Is the CCSD density matrix that of any state? Fulminic acid (HCNO) with N–O at 2 Å, (12e, 10o)

The model geometry is linear, with these bond lengths in Å: C–N 1.16; N–O 1.19; C–H 1.07. From there N–O is set to 2 Å, the pieces moving rigidly. H is the Coulomb Hamiltonian of 12 electrons in the 10 natural orbitals of a ¹A₁ CASSCF/def2-SVP solution, with 5 inner orbitals (5 a₁) kept full. This finite model is defined by its integrals in double precision, and its lower bounds say nothing about the continuum.

Orbitals (C2v labels; main atomic weights):
1 (a₁): σ(C–N); N 2s 66%, C 2p 20%
2 (a₁): σ(C–N, N–O); N 2p 68%, C 2p 10%
3 (b₁), 4 (b₂): π(C–N); N 2p 54%, C 2p 45%
5 (b₁), 6 (b₂): O 2pπ
7 (a₁): O 2pσ
8 (b₁), 9 (b₂): π*(C–N); C 2p 53%, N 2p 46%
10 (a₁): σ*(C–N); C 2s 37%, N 2p 24%, N 2s 18%

The determinant Φ with occupations |2222220000⟩ lies at −167.4042 hartree. E is H's lowest singlet eigenvalue, in millihartree (mEh) from there, and −E will be called the correlation energy. Which positivity conditions do the CCSD moments break, and does that take the CCSD energy below E?

Energy bounds are rounded outwards (lower ones down, upper ones up), and the Hartree–Fock, MP2, CCSD and CCSD(T) energies towards E. The bounds' gaps, and the percentages that follow, come from the printed numbers.

⟨H⟩ is linear in the one- and two-electron density matrices (the moments), so its minimum under conditions that every state obeys is a lower bound, here certified in interval arithmetic. The minimizing moments are called the optimum. With annihilators a, occupations n = a†a and their total N, ⟨B†B⟩ ≥ 0 for any linear combination B of monomials aa (D), a†a† (Q) or a†a (G). For aaa (T1) or a†aa (T2), the three-electron terms cancel in ⟨B†B + BB†⟩ ≥ 0. The moments are spin-invariant, and obey the sum rules ⟨X(N − 12)⟩ = ⟨XS_z⟩ = 0 for X = 1 or a†a.

Full CI (3,588 ¹A₁ functions) gives a state Ψ with the leading weights |2222220000⟩ 0.832, |2222202000⟩ 0.044, |2222022000⟩ 0.044, |2211220110⟩ 0.016, |2202220200⟩ 0.013, |2220220020⟩ 0.013. Another singlet lies only about 32 mEh higher, so an optimum may resemble a mixture of states more than Ψ. Ψ proves E ≤ −160.142 and is numerically exact, so a lower bound's gap to that is its own slack. MP2, CCSD (iterated from the CISD amplitudes) and CCSD(T) are floating-point values for the same H, on the restricted Hartree–Fock solution that Φ relaxes to. Its HOMO–LUMO gap is 0.62 hartree. In mEh from Φ, it lies at −1.029, MP2 at −139.938, CCSD at −157.075 and CCSD(T) at −158.352.

The CCSD moments are symmetrized matrix elements between its left (Λ) and right states. They obey the sum rules and give its energy, but since the two states differ, squares need not be positive. Like the optima, they are uncertified. In this selection, n with no arrow counts both spins, and S is an orbital's spin.
rounded mean of | Ψ | CCSD | DQG+T1+T2 | DQG
n₁ | 1.988 | 1.989 | 1.986 | 1.973
n₂ | 1.977 | 1.979 | 1.975 | 1.947
n₃, n₄ | 1.937 | 1.940 | 1.934 | 1.918
n₅, n₆ | 1.902 | 1.907 | 1.898 | 1.887
n₇ | 0.203 | 0.193 | 0.215 | 0.281
n₈, n₉ | 0.067 | 0.063 | 0.071 | 0.084
n₁₀ | 0.019 | 0.018 | 0.020 | 0.023
a†₇↑a†₇↓a₅↓a₅↑ | −0.205 | −0.201 | −0.204 | −0.188
a†₈↑a†₈↓a₃↓a₃↑ | −0.123 | −0.122 | −0.124 | −0.125
a†₆↑a†₆↓a₅↓a₅↑ | 0.047 | 0.045 | 0.047 | 0.043
S₃·S₈ | −0.016 | −0.015 | −0.015 | −0.014
S₈·S₉ | −0.007 | −0.008 | −0.008 | −0.001

An eigenvalue is the least value of a condition's mean square over B with coefficients of norm 1. For the CCSD moments:
condition | eigenvalue | its operator B
D | −0.00026 | 0.70 a₉↓a₈↑ − 0.70 a₉↑a₈↓ + …
Q | −0.00030 | 0.70 a†₃↑a†₄↓ − 0.70 a†₃↓a†₄↑ + …
G | −0.00025 | 0.70 a†₃↑a₉↓ − 0.70 a†₄↑a₈↓ + …
T1 | above −10⁻⁵ | –
T2 | −0.00082 | 0.55 n₇↓a₇↑ − 0.21 n₅↑a₇↑ − 0.21 n₆↑a₇↑ − 0.21 n₅↓a₇↑ − 0.21 n₆↓a₇↑ + …

CCSD violates D, for example on orbitals 3, 4 [π(C–N)], 6 [O 2pπ] and 8, 9 [π*(C–N)]. Take B₁ = a₄↑a₃↑, B₂ = a₆↑a₃↑ and B₃ = a₉↑a₈↑.
rounded mean of | Ψ | CCSD
B₁†B₁ = n₃↑n₄↑ | 0.94100 | 0.94232
B₂†B₂ = n₃↑n₆↑ | 0.92119 | 0.92370
B₃†B₃ = n₈↑n₉↑ | 0.00427 | 0.00213
B₁†B₂ = n₃↑a†₄↑a₆↑ | −0.00044 | −0.00047
B₁†B₃ = a†₃↑a†₄↑a₉↑a₈↑ | 0.04827 | 0.04481
B₂†B₃ = a†₃↑a†₆↑a₉↑a₈↑ | −0.00737 | −0.00646
For B = 5B₁ − B₂ − 99B₃, the last column gives ⟨B†B⟩ = 25×0.94232 + 0.92370 + 9801×0.00213 + 10×0.00047 − 990×0.04481 − 198×0.00646 = −0.27845, against 17.05430 in Ψ.

CCSD violates Q, for example on orbitals 3, 4 [π(C–N)] and 8, 9 [π*(C–N)]. Take B₁ = a†₈↑a†₉↓, B₂ = a†₈↓a†₉↑ and B₃ = a†₃↑a†₄↓.
rounded mean of | Ψ | CCSD
B₁†B₁ = (1−n₈↑)(1−n₉↓) = 1 − n₈↑ − n₉↓ + n₈↑n₉↓ | 0.94209 | 0.94430
B₂†B₂ = (1−n₈↓)(1−n₉↑) = 1 − n₈↓ − n₉↑ + n₈↓n₉↑ | 0.94209 | 0.94430
B₃†B₃ = (1−n₃↑)(1−n₄↓) = 1 − n₃↑ − n₄↓ + n₃↑n₄↓ | 0.00872 | 0.00702
B₁†B₂ = a₉↓a₈↑a†₈↓a†₉↑ = a†₈↓a†₉↑a₉↓a₈↑ | −0.00495 | −0.00519
B₁†B₃ = a₉↓a₈↑a†₃↑a†₄↓ = a†₃↑a†₄↓a₉↓a₈↑ | 0.07909 | 0.07647
B₂†B₃ = a₉↑a₈↓a†₃↑a†₄↓ = a†₃↑a†₄↓a₉↑a₈↓ | −0.03082 | −0.03166
For B = 2B₁ − B₂ − 24B₃, the last column gives ⟨B†B⟩ = 4×0.94430 + 0.94430 + 576×0.00702 + 4×0.00519 − 96×0.07647 − 48×0.03166 = −0.07502, against 0.68097 in Ψ.

CCSD violates G, for example on orbitals 3, 4 [π(C–N)] and 8, 9 [π*(C–N)]. Take B₁ = a†₉↑a₃↓, B₂ = a†₈↑a₄↓ and B₃ = a†₃↑a₉↓.
rounded mean of | Ψ | CCSD
B₁†B₁ = n₃↓(1−n₉↑) = n₃↓ − n₃↓n₉↑ | 0.94313 | 0.94495
B₂†B₂ = n₄↓(1−n₈↑) = n₄↓ − n₄↓n₈↑ | 0.94313 | 0.94495
B₃†B₃ = (1−n₃↑)n₉↓ = n₉↓ − n₃↑n₉↓ | 0.00819 | 0.00632
B₁†B₂ = a†₃↓a₉↑a†₈↑a₄↓ = −a†₃↓a†₈↑a₉↑a₄↓ | −0.00209 | −0.00226
B₁†B₃ = a†₃↓a₉↑a†₃↑a₉↓ = −a†₃↑a†₃↓a₉↓a₉↑ | 0.01353 | 0.01410
B₂†B₃ = a†₄↓a₈↑a†₃↑a₉↓ = −a†₃↑a†₄↓a₉↓a₈↑ | −0.07909 | −0.07647
For B = B₁ − 4B₂ − 50B₃, the last column gives ⟨B†B⟩ = 0.94495 + 16×0.94495 + 2500×0.00632 + 8×0.00226 − 100×0.01410 − 400×0.07647 = −0.11577, against 3.53593 in Ψ.

The lower bounds L are:
conditions | L | gap over −E | seconds
DQ | −1951.508 | 1119% | 0.4
DQG | −187.988 | 17% | 0.7
DQG+T1 | −176.916 | 10% | 1.6
DQG+T1+T2 | −162.069 | 1.2% | 13
Each comes with an identity ⟨H⟩ − L = a sum of squares, which holds for any moments that obey the sum rules. Split by condition, the certificates found give, in mEh:
certificate | moments | D | Q | G | T1 | T2 | rounding | ⟨H⟩ − L
DQ | Ψ | 286.548 | 1504.817 | – | – | – | 0.001 | 1791.366
DQ | CCSD | 284.996 | 1509.436 | – | – | – | 0.001 | 1794.433
DQG | Ψ | 1.630 | 6.442 | 19.773 | – | – | 0.001 | 27.846
DQG | CCSD | 1.628 | 6.775 | 22.510 | – | – | 0.000 | 30.913
DQG+T1 | Ψ | 0.081 | 2.414 | 8.176 | 6.101 | – | 0.002 | 16.774
DQG+T1 | CCSD | 0.072 | 2.617 | 11.525 | 5.626 | – | 0.001 | 19.841
DQG+T1+T2 | Ψ | 0.000 | 0.085 | 0.532 | 0.000 | 1.308 | 0.002 | 1.927
DQG+T1+T2 | CCSD | 0.000 | 0.106 | 2.456 | 0.000 | 2.431 | 0.001 | 4.994

CCSD is at least 3.067 mEh above E (about 1.9% of −E), although no state has its moments. CCSD(T) is at least 1.790 mEh above E (about 1.1% of −E). MP2 is at least 20.204 mEh above E (about 13% of −E).